H₆⁵⁺ as a ladder: a two-sided bound from Temple's inequality, with the next level bounded by Sturmians

An electron moves around these fixed nuclei, with positions (x, y, z) in bohr:
  1: charge 1 at (1.8, 0.9, 0)
  2: charge 1 at (1.8, −0.9, 0)
  3: charge 1 at (0, 0.9, 0)
  4: charge 1 at (0, −0.9, 0)
  5: charge 1 at (−1.8, 0.9, 0)
  6: charge 1 at (−1.8, −0.9, 0)
E is the ground-state energy. In atomic units, without the constant repulsion between the nuclei, H = −∇²/2 + V, where V is the sum over the nuclei of −(charge)/(distance from the nucleus). Write Δ for ∇².
A variational calculation with many Gaussians gives E ≈ −3.1486 (computed). It guides the search, but the proof does not rely on it. The task is to bound E from both sides, without a basis set. Proved bounds are rounded outwards at each step, and the window comes from the printed bounds.

Let E₁ be the next level among states that are even in x, y and z, as the lowest one is. On these states (H − E)(H − E₁) ≥ 0, as no level lies between. For a trial state with mean ⟨H⟩ < E₁ and variance σ² = ⟨H²⟩ − ⟨H⟩², that gives
  ⟨H⟩ − σ²/(E₁ − ⟨H⟩) ≤ E ≤ ⟨H⟩ (Temple's inequality).
E₁ may be replaced by a proved lower bound that is still above ⟨H⟩, but not by a variational estimate, which is too high. So first bound E₁ from below.

Let T = (k² − ∇²)/2. By the Birman–Schwinger principle, H has as many levels below −k²/2 as −kT⁻¹V has eigenvalues above k. For one nucleus of charge Z, that operator's eigenvalues are Z/n, and its eigenfunctions are the Sturmians of shell n, which are hydrogen-like orbitals that all have the exponent k. Keep the shells n ≤ N on each nucleus, and raise its other eigenvalues to Z/(N + 1). In the inner product ⟨f|T|g⟩, that gives
  −kT⁻¹V ≤ C + F,
where the number C is the sum of Z/(N + 1) over the nuclei, and F is the sum of Z(1/n − 1/(N + 1)) times the projection on each shell that is kept. F has finite rank, so its eigenvalues are those of a small matrix of the Sturmians' overlaps. These are polynomials times exponentials, such as (1 + kR) exp(−kR) for two 1s Sturmians a distance R apart. If C plus F's second largest eigenvalue on these states is at most k, then E₁ ≥ −k²/2. Each step tries one more shell on each group of nuclei, up to N = 3, and keeps the best if it gains enough. Here are the smallest such k, rounded up, as shells are added, where N is listed for the groups of nuclei {1, 2, 5, 6} and {3, 4}:
  N | size of the matrix | C | k | F's two largest eigenvalues | −k²/2, rounded down
  1, 1 | 2 | 3.000 | 3.5 | 0.517, 0.496 | −6.13
  2, 1 | 5 | 2.333 | 2.87 | 0.705, 0.526 | −4.12 (kept)
  1, 2 | 4 | 2.667 | 3.18 | 0.687, 0.512 | −5.06
  3, 1 | 11 | 2.000 | 2.62 | 0.852, 0.617 | −3.44 (kept)
  2, 2 | 7 | 2.000 | 2.66 | 0.802, 0.657 | −3.54
  3, 2 | 13 | 1.667 | 2.42 | 1.023, 0.746 | −2.93 (kept)
  3, 3 | 17 | 1.500 | 2.32 | 1.210, 0.810 | −2.70 (kept)
At k = 2.32, the condition was verified in interval arithmetic, which proves E₁ ≥ −2.7.

Terms that are alike share a coefficient, and are written as sums:
  Σ is over all the nuclei
  Σ_A is over nuclei 1, 2, 5 and 6
  Σ_B is over nuclei 3 and 4
  Σ_K is over the pairs (1, 2) and (5, 6), 1.8 apart
  Σ_L is over the pairs (1, 3), (2, 4), (5, 3) and (6, 4), 1.8 apart
  Σ_M is over the pair (3, 4), 1.8 apart
  Σ_N is over the pairs (1, 4), (2, 3), (5, 4) and (6, 3), 2.5 apart
  Σ_T is over the triples (1, 2, 3), (2, 1, 4), (5, 6, 3) and (6, 5, 4)
  Σ_U is over the triples (1, 3, 4), (2, 4, 3), (5, 3, 4) and (6, 4, 3)
Inside a sum, a, b and d are the electron's distances from the first, second and third nucleus. So |∇a| = 1 and Δa = 2/a, and c = ∇a·∇b is the cosine of the angle between the directions to the two nuclei. Also r² = x² + y² + z².

Now take ψ = P, with P a combination of Slater-like functions, so that Hψ = VP − ΔP/2. The variance is the mean square of Hψ/ψ − ⟨H⟩, the deviation of the local energy. The tables of regions show where that is large, but do not steer the search. Each round scans a fixed list of functions, with exponents and constants sized from the variational calculation, skipping any that are nearly combinations of those in use. Of the candidates that do not raise ⟨H⟩ too far, it keeps the one that gives the least σ². The others shown are sampled afterwards, favouring a low σ² or ⟨H⟩ but leaving out near-ties with the one kept. These rounds are only computed, and the last state is then treated rigorously.

Using the computed E, draw an exponent at random near 0.9√(−2E), and round it. Start with equal orbitals on all the nuclei, P = Σ(exp(−2.2a)).
Then ⟨H⟩ ≈ −2.662 and σ² ≈ 4.7. As ⟨H⟩ is above −2.7, this gives no lower bound yet.

Round 1. The variance comes from these regions:
  region | probability | share of σ² | mean deviation there
  within 0.5 of nucleus 1, 2, 5 or 6 | 19% | 61% | 2.1
  within 0.5 of nucleus 3 or 4 | 11% | 25% | 1.4
  in between | 69% | 14% | −0.8
  over 2 from every nucleus | 1% | under 0.5% | −0.7
Some of the candidates have these Laplacians:
  f = Σ_M((a + b) exp(−1.1a − 1.1b)), Δf = Σ_M((2/a − 2.2(a + b)/a + 2/b − 2.2(a + b)/b − 4.4(1 + c) + 2.42(1 + c)(a + b)) exp(−1.1a − 1.1b)).
  f = Σ_N((a + b) exp(−1.1a − 1.1b)), Δf = Σ_N((2/a − 2.2(a + b)/a + 2/b − 2.2(a + b)/b − 4.4(1 + c) + 2.42(1 + c)(a + b)) exp(−1.1a − 1.1b)).
  f = Σ_L((a + b) exp(−1.1a − 1.1b)), Δf = Σ_L((2/a − 2.2(a + b)/a + 2/b − 2.2(a + b)/b − 4.4(1 + c) + 2.42(1 + c)(a + b)) exp(−1.1a − 1.1b)).
  f = Σ_L((a² − b²) exp(−4a)), Δf = Σ_L((−24a + 8b²/a + 16a² − 16b² + 16bc) exp(−4a)).
  f = Σ_K(b exp(−2.2a) + a exp(−2.2b)), Δf = Σ_K((2/b − 4.4b/a + 4.84b − 4.4c) exp(−2.2a) + (2/a − 4.4a/b + 4.84a − 4.4c) exp(−2.2b)).
  f = Σ_B(a² exp(−4a)), Δf = Σ_B((6 − 24a + 16a²) exp(−4a)).
  f = Σ_L(exp(−2.2b)/(3 + a)), Δf = Σ_L((−4.4/(b(3 + a)) + 4.84/(3 + a) − 2/(a(3 + a)²) + 4.4c/(3 + a)² + 2/(3 + a)³) exp(−2.2b)).
With the coefficients that minimize σ² for each of the 90 candidates, the results include:
  function | its coefficient | ⟨H⟩ | σ²
  Σ_M((a + b) exp(−1.1a − 1.1b)) | 14 | −3.120 | 0.0809
  Σ_N((a + b) exp(−1.1a − 1.1b)) | 5.7 | −3.117 | 0.0534
  Σ_L((a + b) exp(−1.1a − 1.1b)) | 4.8 | −3.082 | 0.110
  Σ_L((a² − b²) exp(−4a)) | 0.14 | −2.836 | 2.29
  Σ_K(b exp(−2.2a) + a exp(−2.2b)) | no gain (meaning under about 1%)
  Σ_B(a² exp(−4a)) | 9.8 | −2.942 | 2.06
  Σ_L(exp(−2.2b)/(3 + a)) | 0.95 | −2.722 | 4.59
Keep Σ_N((a + b) exp(−1.1a − 1.1b)). Rounded, P = Σ(exp(−2.2a)) + 6 Σ_N((a + b) exp(−1.1a − 1.1b)).
Then ⟨H⟩ ≈ −3.12 and σ² ≈ 0.054. Temple's correction is about 0.054/0.42 ≈ 0.13.

Round 2. The variance comes from these regions:
  region | probability | share of σ² | mean deviation there
  within 0.5 of nucleus 1, 2, 5 or 6 | 5% | 11% | 0.10
  within 0.5 of nucleus 3 or 4 | 7% | 36% | −0.5
  in between | 86% | 48% | 0.02
  over 2 from every nucleus | 2% | 5% | 0.35
Some of the candidates have these Laplacians:
  f = Σ_N((a² − b²) exp(−6a)), Δf = Σ_N((−36a + 12b²/a + 36a² − 36b² + 24bc) exp(−6a)).
  f = exp(−2.2√(1 + r²)), Δf = (4.84r²/(1 + r²) + 2.2r²/((1 + r²)√(1 + r²)) − 6.6/√(1 + r²)) exp(−2.2√(1 + r²)).
  f = Σ_N(ab exp(−1.1a − 1.1b)), Δf = Σ_N((2a/b + 2b/a − 2.2a(2 + c) − 2.2b(2 + c) + 2c + 2.42ab(1 + c)) exp(−1.1a − 1.1b)).
  f = Σ_M(exp(−0.44a − 1.76b) + exp(−1.76a − 0.44b)), Δf = Σ_M((−0.88/a − 3.52/b + 0.1936(17 + 8c)) exp(−0.44a − 1.76b) + (−3.52/a − 0.88/b + 0.1936(17 + 8c)) exp(−1.76a − 0.44b)).
  f = Σ_B(a exp(−4a)), Δf = Σ_B((2/a − 16 + 16a) exp(−4a)).
With the coefficients that minimize σ² for each of the 89 candidates, the results include:
  function | its coefficient | ⟨H⟩ | σ²
  Σ_U(abd exp(−0.74a − 0.74b − 0.74d)) | −1.3 | −3.1312 | 0.0268
  Σ_N((a² − b²) exp(−6a)) | 0.023 | −3.1181 | 0.0430
  exp(−2.2√(1 + r²)) | 2.0 | −3.1212 | 0.0523
  Σ_N(ab exp(−1.1a − 1.1b)) | −9.2 | −3.1335 | 0.0230
  Σ_M(exp(−0.44a − 1.76b) + exp(−1.76a − 0.44b)) | 3.8 | −3.1366 | 0.0250
  Σ_B(a exp(−4a)) | no gain
Keep Σ_N(ab exp(−1.1a − 1.1b)). Rounded, P = Σ(exp(−2.2a)) + 23 Σ_N((a + b) exp(−1.1a − 1.1b)) − 9 Σ_N(ab exp(−1.1a − 1.1b)).
Then ⟨H⟩ ≈ −3.133 and σ² ≈ 0.023. Temple's correction is about 0.023/0.43 ≈ 0.053.

Round 3. The variance comes from these regions:
  region | probability | share of σ² | mean deviation there
  within 0.5 of nucleus 1, 2, 5 or 6 | 5% | 7% | 0.14
  within 0.5 of nucleus 3 or 4 | 8% | 22% | −0.23
  in between | 86% | 69% | 0.01
  over 2 from every nucleus | 1% | 2% | −0.11
Some of the candidates have these Laplacians:
  f = Σ_M(ab exp(−2a − 2b)), Δf = Σ_M((2a/b + 2b/a − 8a − 8b + 2c + 8ab − 4ac − 4bc + 8abc) exp(−2a − 2b)).
  f = Σ_M(exp(−1.1a − 1.1b)), Δf = Σ_M((−2.2/a − 2.2/b + 2.42(1 + c)) exp(−1.1a − 1.1b)).
  f = Σ_L(exp(−0.44a − 1.76b)), Δf = Σ_L((−0.88/a − 3.52/b + 0.1936(17 + 8c)) exp(−0.44a − 1.76b)).
With the coefficients that minimize σ² for each of the 88 candidates, the results include:
  function | its coefficient | ⟨H⟩ | σ²
  Σ_M((a + b) exp(−1.1a − 1.1b)) | 11 | −3.1431 | 0.0140
  Σ_M(ab exp(−2a − 2b)) | no gain
  Σ_M(exp(−1.1a − 1.1b)) | 9.9 | −3.1393 | 0.0172
  Σ_L(exp(−0.44a − 1.76b)) | 2.4 | −3.1413 | 0.0137
Keep Σ_L(exp(−0.44a − 1.76b)). Rounded, P = Σ(exp(−2.2a)) + 23 Σ_N((a + b) exp(−1.1a − 1.1b)) − 8 Σ_N(ab exp(−1.1a − 1.1b)) + 2 Σ_L(exp(−0.44a − 1.76b)).
Then ⟨H⟩ ≈ −3.140 and σ² ≈ 0.014. Temple's correction is about 0.014/0.44 ≈ 0.032.

Round 4. The variance comes from these regions:
  region | probability | share of σ² | mean deviation there
  within 0.5 of nucleus 1, 2, 5 or 6 | 5% | 1% | 0.02
  within 0.5 of nucleus 3 or 4 | 9% | 13% | −0.09
  in between | 85% | 85% | 0.01
  over 2 from every nucleus | 1% | 1% | −0.01
Some of the candidates have these Laplacians:
  f = Σ_L((b² − a²) exp(−6b)), Δf = Σ_L((12a²/b − 36b − 36a² + 24ac + 36b²) exp(−6b)).
  f = Σ_A(a exp(−4a)), Δf = Σ_A((2/a − 16 + 16a) exp(−4a)).
  f = Σ_A(a² exp(−4a)), Δf = Σ_A((6 − 24a + 16a²) exp(−4a)).
  f = Σ_M((a − b)² exp(−1.1a − 1.1b)), Δf = Σ_M((4(a − b)/a − 2.2(a − b)²/a − 4(a − b)/b − 2.2(a − b)²/b + 4(1 − c) + 2.42(1 + c)(a − b)²) exp(−1.1a − 1.1b)).
With the coefficients that minimize σ² for each of the 87 candidates, the results include:
  function | its coefficient | ⟨H⟩ | σ²
  Σ_M(ab exp(−2a − 2b)) | 44 | −3.1466 | 0.00567
  Σ_L((b² − a²) exp(−6b)) | 0.072 | −3.1439 | 0.00989
  Σ_A(a exp(−4a)) | no gain
  exp(−2.2√(1 + r²)) | 12 | −3.1448 | 0.00934
  Σ_A(a² exp(−4a)) | −2.5 | −3.1423 | 0.0131
  Σ_M((a + b) exp(−1.1a − 1.1b)) | 11 | −3.1462 | 0.00647
  Σ_M((a − b)² exp(−1.1a − 1.1b)) | −8.6 | −3.1469 | 0.00592
Keep Σ_M(ab exp(−2a − 2b)). Rounded, P = Σ(exp(−2.2a)) + 17 Σ_N((a + b) exp(−1.1a − 1.1b)) − 5.3 Σ_N(ab exp(−1.1a − 1.1b)) + 4 Σ_L(exp(−0.44a − 1.76b)) + 44 Σ_M(ab exp(−2a − 2b)).
Then ⟨H⟩ ≈ −3.147 and σ² ≈ 0.0058. Temple's correction is about 0.0058/0.45 ≈ 0.013.

Round 5. The variance comes from these regions:
  region | probability | share of σ² | mean deviation there
  within 0.5 of nucleus 1, 2, 5 or 6 | 4% | 7% | −0.07
  within 0.5 of nucleus 3 or 4 | 10% | 23% | 0.02
  in between | 85% | 69% | within ±0.005
  over 2 from every nucleus | 1% | 1% | 0.01
Some of the candidates have these Laplacians:
  f = Σ_A(a³ exp(−2.2a)), Δf = Σ_A((12a − 17.6a² + 4.84a³) exp(−2.2a)).
  f = Σ_B(a² exp(−2.2a)), Δf = Σ_B((6 − 13.2a + 4.84a²) exp(−2.2a)).
  f = Σ_A(exp(−6a)), Δf = Σ_A((36 − 12/a) exp(−6a)).
With the coefficients that minimize σ² for each of the 86 candidates, the results include:
  function | its coefficient | ⟨H⟩ | σ²
  Σ_A(a³ exp(−2.2a)) | no gain
  Σ_L((a + b) exp(−1.1a − 1.1b)) | 3.1 | −3.1475 | 0.00331
  Σ_B(a² exp(−2.2a)) | 2.8 | −3.1479 | 0.00355
  Σ_A(exp(−6a)) | no gain
Keep Σ_L((a + b) exp(−1.1a − 1.1b)). Rounded, P = Σ(exp(−2.2a)) + 19 Σ_N((a + b) exp(−1.1a − 1.1b)) − 8.6 Σ_N(ab exp(−1.1a − 1.1b)) + 4 Σ_L(exp(−0.44a − 1.76b)) + 50 Σ_M(ab exp(−2a − 2b)) + 3 Σ_L((a + b) exp(−1.1a − 1.1b)).
Then ⟨H⟩ ≈ −3.1475 and σ² ≈ 0.0034. Temple's correction is about 0.0034/0.45 ≈ 0.0076.

Round 6. The variance comes from these regions:
  region | probability | share of σ² | mean deviation there
  within 0.5 of nucleus 1, 2, 5 or 6 | 4% | 3% | 0.02
  within 0.5 of nucleus 3 or 4 | 10% | 33% | 0.03
  in between | 85% | 58% | −0.004
  over 2 from every nucleus | 1% | 6% | −0.12
Some of the candidates have these Laplacians:
  f = Σ_A(a² exp(−6a)), Δf = Σ_A((6 − 36a + 36a²) exp(−6a)).
  f = Σ_K((a + b)² exp(−1.1a − 1.1b)), Δf = Σ_K((4(a + b)/a − 2.2(a + b)²/a + 4(a + b)/b − 2.2(a + b)²/b + 4(1 + c) − 8.8(1 + c)(a + b) + 2.42(1 + c)(a + b)²) exp(−1.1a − 1.1b)).
  f = Σ_L((b² − a²) exp(−4b)), Δf = Σ_L((8a²/b − 24b − 16a² + 16ac + 16b²) exp(−4b)).
With the coefficients that minimize σ² for each of the 85 candidates, the results include:
  function | its coefficient | ⟨H⟩ | σ²
  Σ_A(a² exp(−6a)) | no gain
  Σ_T((a + b + d) exp(−0.74a − 0.74b − 0.74d)) | −3.4 | −3.14820 | 0.00202
  Σ_K((a + b)² exp(−1.1a − 1.1b)) | −0.28 | −3.14785 | 0.00308
  Σ_M((a + b) exp(−1.1a − 1.1b)) | 9.3 | −3.14822 | 0.00197
  Σ_L((b² − a²) exp(−4b)) | −0.022 | −3.14752 | 0.00328
Keep Σ_M((a + b) exp(−1.1a − 1.1b)). Rounded, P = Σ(exp(−2.2a)) + 19.5 Σ_N((a + b) exp(−1.1a − 1.1b)) − 10.7 Σ_N(ab exp(−1.1a − 1.1b)) + 3 Σ_L(exp(−0.44a − 1.76b)) + 23 Σ_M(ab exp(−2a − 2b)) + 4 Σ_L((a + b) exp(−1.1a − 1.1b)) + 9 Σ_M((a + b) exp(−1.1a − 1.1b)).
Then ⟨H⟩ ≈ −3.1482 and σ² ≈ 0.0020. Temple's correction is about 0.0020/0.45 ≈ 0.0044.
One more round still finds a gain, but only six rounds were planned, so stop here.

For the last state kept, integration with interval arithmetic on boxes, with separate bounds at the nuclei and far away, gives −3.14857 ≤ ⟨H⟩ ≤ −3.14784 and σ² ≤ 0.00205. Temple's correction is at most 0.00205/0.447 ≤ 0.00459, which proves −3.15316 ≤ E ≤ −3.14784, a window of 0.0053.